Ranking five arrangements of He₄⁶⁺ at R = 2 bohr

Two electrons move in the continuum around fixed charges Z = 2, 2, 2 and 2. In atomic units Ĥ is the sum of h = −∇²/2 − ΣZ/r for each electron and the Coulomb energies among the electrons and among the centres. With R = 2, the shapes are:
(a) He(1), He(2), He(3) and He(4) lie on a line in that order, with spacing R (D∞h)
(b) He(2), He(3) and He(4) form an equilateral triangle, at a distance R from He(1) at its centre (D3h)
(c) He(1), He(2), He(3) and He(4) go round a square of side R (D4h, in the xy plane, with He(1) at (1.41, 0, 0))
(d) He(1), He(2), He(3) and He(4) form a regular tetrahedron of edge R (Td)
(e) He(1), He(2), He(3) and He(4) go round a rhombus of side R, whose angle at He(1) is 60° (D2h, in the xy plane, with He(1) at (1.73, 0, 0) and He(2) at (0, 1.00, 0))
How are their lowest singlets and triplets ordered?

Bounds are rounded outwards (lower ones down, upper ones up). Widths come from the printed bounds.

Each shape's own Coulomb energy, and certified bounds on its lowest one-electron levels, are:

shape | centres' energy | lower bounds on the levels of h
(a) | 3·4/2 + 2·4/4 + 4/6 ≈ 8.667 | 1σg −4.656, 1σu −4.362, 2σg −3.829
(b) | 3·4/2 + 3·4/3.464 ≈ 9.464 | 1a₁′ −5.043, 1e′ −4.200, 2a₁′ −4.017
(c) | 4·4/2 + 2·4/2.8284 ≈ 10.828 | 1a₁g −5.160, 1eu −4.686, 1b₁g −4.287
(d) | 6·4/2 = 12 | 1a₁ −5.612, 1t₂ −4.801, 2t₂ −3.070
(e) | 5·4/2 + 4/3.464 ≈ 11.155 | 1ag −5.371, 1b₂u −4.762, 1b₃u −4.647

The electrons' repulsion is positive, so filling those levels gives a lower bound, called bare. Bazley's bound restores part of the repulsion, by the Cauchy–Schwarz inequality 1/r₁₂ ≥ (Q r₁₂ Q)⁻¹ on a set Q of orbital pairs. Correlated Gaussians give the upper bound. If that lies below Bazley's bound ρ on the next level of the same symmetry (or a later one, if several are treated together), their residual, weighted by the inverse kinetic energy, gives a third lower bound (Temple and Lehmann). The lowest singlet has no node and so is totally symmetric, while for other spins the lower bounds are taken over every symmetry and Gaussians are tried in the likeliest. The leading configurations' weights are uncertified. Energies below include the centres' own, unrounded. Each enclosure's width is divided by the difference between the table's highest and lowest upper bounds, and braces group overlapping enclosures.

singlet | lowest found | bare | Bazley | best enclosure | width
(a) | ¹Σg⁺ (1σg)² 78% | −0.646 | −0.013 | [0.007308, 0.007417] | 0.0072%
(b) | ¹A₁′ (1a₁′)² 83% | −0.622 | 0.271 | [0.324678, 0.324929] | 0.017%
(c) | ¹A₁g (1a₁g)² 93% | 0.508 | 1.121 | [1.13709081, 1.13709840] | 0.00050%
(d) | ¹A₁ (1a₁)² 96% | 0.776 | 1.498 | [1.5195993, 1.5196705] | 0.0047%
(e) | ¹Ag (1ag)² 93% | 0.412 | 1.129 | [1.1530753, 1.1531383] | 0.0042%

So (a) < (b) < (c) < (e) < (d), with (a) the lowest of these by at least 0.317261. Of 10 comparisons with the upper bounds, the bare bounds settle 6, Bazley's 9 and the best 10. Without the centres' energy the order is (d) < (e) < (c) < (b) < (a).

triplet | lowest found | bare | Bazley | best enclosure | width
(a) | ³Σu⁺ 1σg 1σu 96% | −0.352 | 0.079 | [0.0893971, 0.0894747] | 0.0038%
(b) | ³E′ 1a₁′ 1e′ 98% | 0.221 | 0.694 | [0.706281, 0.706631] | 0.017%
(c) | ³Eu 1a₁g 1eu 99% | 0.982 | 1.439 | [1.4468874, 1.4469142] | 0.0013%
(d) | ³T₂ 1a₁ 1t₂ over 99% | 1.587 | 2.127 | [2.1392648, 2.1393016] | 0.0018%
(e) | ³B₂u 1ag 1b₂u over 99% | 1.021 | 1.553 | [1.5656077, 1.5656276] | 0.00097%

So (a) < (b) < (c) < (e) < (d), with (a) the lowest of these by at least 0.6168063. Of 10 comparisons with the upper bounds, the bare bounds settle 9, Bazley's 10 and the best 10. Without the centres' energy the order is (d) < (e) < (c) < (b) < (a).